Energy bounds for the spin-1 XX chain with bonds from the substitution A → AAB, B → BAA

An infinite chain has spins Sₙ of length 1 (ħ = 1). A bond of type A adds 0.25 (SˣₙSˣₙ₊₁ + SʸₙSʸₙ₊₁) to H, and one of type B adds SˣₙSˣₙ₊₁ + SʸₙSʸₙ₊₁. The letters are those of the infinite word that A → AAB, B → BAA generates. Bound the ground-state energy per site, e.

Bounds are rounded outwards (lower ones down, upper ones up). Gaps come from the printed bounds.

The word begins AABAABBAAAABAABBAABAAAAB. The letter counts transform by [[2, 2], [1, 1]], with leading eigenvalue 3, so A and B have frequencies 2/3 and 1/3. Counting longer words in the substituted ones gives theirs likewise. Share each term equally among the windows of three spins that hold it. H is the sum of the windows' operators, so e is at least the mean of their lowest levels.

bonds | frequency | operator | lowest level
AA | 5/12 | 0.125 (Sˣ₁Sˣ₂ + Sʸ₁Sʸ₂) + 0.125 (Sˣ₂Sˣ₃ + Sʸ₂Sʸ₃) | −√6/8 ≈ −0.3062
AB | 1/4 | 0.125 (Sˣ₁Sˣ₂ + Sʸ₁Sʸ₂) + 0.5 (Sˣ₂Sˣ₃ + Sʸ₂Sʸ₃) | −0.7871
BA | 1/4 | 0.5 (Sˣ₁Sˣ₂ + Sʸ₁Sʸ₂) + 0.125 (Sˣ₂Sˣ₃ + Sʸ₂Sʸ₃) | −0.7871
BB | 1/12 | 0.5 (Sˣ₁Sˣ₂ + Sʸ₁Sʸ₂) + 0.5 (Sˣ₂Sˣ₃ + Sʸ₂Sʸ₃) | −√6/2 ≈ −1.2247

So e ≥ −0.6232.

On four spins equal shares give −0.6100. Shares may depend on the word, if they still add up along the chain. These optimized and rounded ones do better:

bonds | frequency | operator | lowest level
AAA | 1/6 | 0.04 (Sˣ₁Sˣ₂ + Sʸ₁Sʸ₂) + 0.18 (Sˣ₂Sˣ₃ + Sʸ₂Sʸ₃) + 0.03 (Sˣ₃Sˣ₄ + Sʸ₃Sʸ₄) | −0.30136
AAB | 1/4 | 0.04 (Sˣ₁Sˣ₂ + Sʸ₁Sʸ₂) + 0.02 (Sˣ₂Sˣ₃ + Sʸ₂Sʸ₃) + 0.02 (Sˣ₃Sˣ₄ + Sʸ₃Sʸ₄) | −0.09714
ABA | 1/6 | 0.2 (Sˣ₁Sˣ₂ + Sʸ₁Sʸ₂) + 0.96 (Sˣ₂Sˣ₃ + Sʸ₂Sʸ₃) + 0.19 (Sˣ₃Sˣ₄ + Sʸ₃Sʸ₄) | −1.62372
ABB | 1/12 | 0.2 (Sˣ₁Sˣ₂ + Sʸ₁Sʸ₂) + 0.58 (Sˣ₂Sˣ₃ + Sʸ₂Sʸ₃) + 0.4 (Sˣ₃Sˣ₄ + Sʸ₃Sʸ₄) | −1.38952
BAA | 1/4 | 0.02 (Sˣ₁Sˣ₂ + Sʸ₁Sʸ₂) + 0.02 (Sˣ₂Sˣ₃ + Sʸ₂Sʸ₃) + 0.03 (Sˣ₃Sˣ₄ + Sʸ₃Sʸ₄) | −0.08421
BBA | 1/12 | 0.4 (Sˣ₁Sˣ₂ + Sʸ₁Sʸ₂) + 0.58 (Sˣ₂Sˣ₃ + Sʸ₂Sʸ₃) + 0.19 (Sˣ₃Sˣ₄ + Sʸ₃Sʸ₄) | −1.37796

So e ≥ −0.5969.

On five spins equal shares give −0.6003. These optimized and rounded ones do better:

bonds | frequency | operator | lowest level
AAAA | 1/12 | 0.02 (Sˣ₁Sˣ₂ + Sʸ₁Sʸ₂) + 0.1 (Sˣ₂Sˣ₃ + Sʸ₂Sʸ₃) + 0.12 (Sˣ₃Sˣ₄ + Sʸ₃Sʸ₄) + 0.01 (Sˣ₄Sˣ₅ + Sʸ₄Sʸ₅) | −0.2918
AAAB | 1/12 | 0.02 (Sˣ₁Sˣ₂ + Sʸ₁Sʸ₂) + 0.1 (Sˣ₂Sˣ₃ + Sʸ₂Sʸ₃) + 0.02 (Sˣ₃Sˣ₄ + Sʸ₃Sʸ₄) | −0.1685
AABA | 1/6 | 0.02 (Sˣ₁Sˣ₂ + Sʸ₁Sʸ₂) + 0.12 (Sˣ₂Sˣ₃ + Sʸ₂Sʸ₃) + 0.5 (Sˣ₃Sˣ₄ + Sʸ₃Sʸ₄) + 0.09 (Sˣ₄Sˣ₅ + Sʸ₄Sʸ₅) | −0.8693
AABB | 1/12 | 0.02 (Sˣ₁Sˣ₂ + Sʸ₁Sʸ₂) + 0.04 (Sˣ₂Sˣ₃ + Sʸ₂Sʸ₃) + 0.06 (Sˣ₃Sˣ₄ + Sʸ₃Sʸ₄) + 0.04 (Sˣ₄Sˣ₅ + Sʸ₄Sʸ₅) | −0.1853
ABAA | 1/6 | 0.1 (Sˣ₁Sˣ₂ + Sʸ₁Sʸ₂) + 0.5 (Sˣ₂Sˣ₃ + Sʸ₂Sʸ₃) + 0.12 (Sˣ₃Sˣ₄ + Sʸ₃Sʸ₄) + 0.03 (Sˣ₄Sˣ₅ + Sʸ₄Sʸ₅) | −0.8907
ABBA | 1/12 | 0.18 (Sˣ₁Sˣ₂ + Sʸ₁Sʸ₂) + 0.9 (Sˣ₂Sˣ₃ + Sʸ₂Sʸ₃) + 0.9 (Sˣ₃Sˣ₄ + Sʸ₃Sʸ₄) + 0.19 (Sˣ₄Sˣ₅ + Sʸ₄Sʸ₅) | −2.5137
BAAA | 1/12 | 0.02 (Sˣ₂Sˣ₃ + Sʸ₂Sʸ₃) + 0.1 (Sˣ₃Sˣ₄ + Sʸ₃Sʸ₄) + 0.01 (Sˣ₄Sˣ₅ + Sʸ₄Sʸ₅) | −0.1590
BAAB | 1/6 | 0.02 (Sˣ₂Sˣ₃ + Sʸ₂Sʸ₃) | −√2/50 ≈ −0.0283
BBAA | 1/12 | 0.04 (Sˣ₁Sˣ₂ + Sʸ₁Sʸ₂) + 0.06 (Sˣ₂Sˣ₃ + Sʸ₂Sʸ₃) + 0.02 (Sˣ₃Sˣ₄ + Sʸ₃Sʸ₄) + 0.03 (Sˣ₄Sˣ₅ + Sʸ₄Sʸ₅) | −0.1771

So e ≥ −0.5894.

From above, cut the chain into blocks in symmetrized ground states, so that cut bonds average to zero. For example, open blocks have ground energies −0.354 for A, −1.414 for B, −0.894 for AAA, −1.879 for AAB, −1.789 for ABA and −2.660 for ABB. Optimized cuts give e ≤ −0.412 for blocks of up to 2 spins, −0.525 for 4, −0.546 for 6, −0.551 for 8 and −0.556 for 10. With up to six, the main blocks are BAABB (25% of the spins), AAABA (25%) and BAABA (17%). After 6 substitutions A and B become blocks of 729 and 729 spins that tile the chain with the frequencies of A and B. On them, matrix-product states of bond dimension 16 have energies of at most −419.17 and −418.42, so the mean energy over the mean length gives e ≤ −0.574.

In the optimized lower bounds below, each window may pass to the next any operator on their common spins, which can beat the shares printed above. A gap is the distance to −0.574, as a fraction of |e| ≈ 0.574.

spins | words | equal shares | gap | optimized | gap | time
3 | 4 | −0.6232 | 8.6% | −0.617 | 7.5% | 0.3 s
4 | 6 | −0.6100 | 6.3% | −0.596 | 3.8% | 0.9 s
5 | 9 | −0.6003 | 4.6% | −0.586 | 2.1% | 16 s

Hence −0.586 ≤ e ≤ −0.574. The lower bound comes from the optimized windows of five spins in this table, by a separate certificate that is not printed.